Is there a gap in a weighted Motzkin chain?

Each site of an infinite chain has the states |0⟩, |u⟩, |d⟩, and H = Σhᵢ, where hᵢ acts on 2 consecutive sites as P₁ + P₂ + P₃ + P₄, with orthogonal projectors on
P₁: |0u⟩ − 3|u0⟩
P₂: 2|d0⟩ − 3|0d⟩
P₃: |00⟩ − 4|ud⟩
P₄: |du⟩
Bound Δ, the infimum of the positive spectrum over all finite defects and domain walls between zero-energy states.

All bounds are rounded outwards (lower ones down, upper ones up). The percentage width comes from the printed bounds, as does the percentage after “at least”, which is rounded down.

The moves conserve the count N(u) − N(d). Up to period 3, the repeating patterns on which no term acts are u and d.

Upper bounds. H maps a finite defect in such patterns only to other shapes and positions of it, and any positive level among these is at least Δ (z is the Bloch phase per step, tried at ±1). A search of hundreds of defects for low levels gave these examples:
- …uuu 0 uuu… only hops, in steps of 1. On it 10H = 10 − 3z − 3z⁻¹. At z = 1 this is 2/5.
- …ddd 0 ddd… only hops, in steps of 1. On it 13H = 13 − 6z − 6z⁻¹. At z = 1 this is 1/13.

On 3 sites, h₁+h₂ splits the strings on which it acts into connected classes:
000 0ud u0d ud0: [[260,−520,0,−520], [−520,2301,−663,0], [0,−663,3519,−1020], [−520,0,−1020,2760]]/2210, eigenvalues 0.00195, 0.881, 1.12, 2.00
00u 0u0 u00 uud udu: [[27,−51,0,0,−40], [−51,170,−51,0,0], [0,−51,163,−40,0], [0,0,−40,160,0], [−40,0,0,0,330]]/170, eigenvalues 0.0265, 0.623, 1, 1.38, …
00d 0d0 udd d00 dud: [[166,−102,−52,0,0], [−102,221,0,−102,0], [−52,0,208,0,0], [0,−102,0,81,−52], [0,0,0,−52,429]]/221, eigenvalues 0.0178, 0.502, 1, 1.50, …
0uu u0u uu0: [[1,−3,0], [−3,10,−3], [0,−3,9]]/10, eigenvalues 0, 7/10, 13/10
0du d0u du0: [[220,−60,0], [−60,53,−39], [0,−39,247]]/130, characteristic polynomial (x − 2)(130x² − 260x + 49), eigenvalues 0.211, 1.79, 2
0dd d0d dd0: [[9,−6,0], [−6,13,−6], [0,−6,4]]/13, eigenvalues 0, 7/13, 19/13
duu (and 1 more with this spectrum): 1

Lower bounds. Let εₘ be the least nonzero level of m consecutive terms with open ends. Terms more than 1 apart commute, so their products are ≥ 0, and ‖h‖ ≤ 1. Squaring the block and adding its translates, as Knabe did, then gives Δ ≥ (mεₘ − 1)/(m − 1), which no length below makes positive. More flexibly, a semidefinite program makes Σᵢⱼhᵢhⱼ/(m − |i − j|) − γΣhᵢ/m + Y⊗1 − 1⊗Y ≥ 0 on the block, where Y acts on the excited states of m − 1 terms, within each class of strings that they connect. Over all translates Y cancels and only distant products are missing, so H² ≥ γH and Δ ≥ γ.
m | largest matrix | εₘ ≥ | in the class of | unknowns in Y | γ | seconds
2 | 5 | 0.00194 | 000 | 4 | fails (≈ −0.96) | 0.03
3 | 12 | 0.00631 | 0000 | 54 | fails (≈ −0.031) | 0.04
4 | 30 | 0.0111 | 00000 | 371 | 0.0224 | 0.3
5 | 76 | 0.0160 | 000000 | 2625 | 0.0390 | 7
6 | 196 | 0.0163 | 00ddddd | – | not run | 0.1

What mattered at m = 4. Each version of that inequality is limited by a worst block state (uncertified), whose products at distance 0, 1, … add up to about the best γ, in units of its energy. With Y = 0 it has 2, 11, 48, 39% of its energy on successive terms, whereas Y forces equal shares.
version | % of its energy in the leading parts of h | products by distance | γ
Y = 0 | P₃: 50, P₄: 48, P₂: 2 | 1.000, −1.311, ≈0, ≈0 | none
no products beyond distance 1 | P₂: 35, P₄: 25, P₃: 22, P₁: 18 | 1.000, −1.209 | none
full | P₂: 35, P₄: 30, P₃: 23, P₁: 12 | 1.0000, −1.1310, 0.1376, 0.0158 | 0.0224

So 0.0390 ≤ Δ ≤ 1/13, a width of 49% of the upper bound. The level ε₆ ≤ 0.0164, with <1, 1, 3, 11, 47, 38% of its energy on successive terms, lies at least 57% below Δ: the ends put it inside the bulk gap.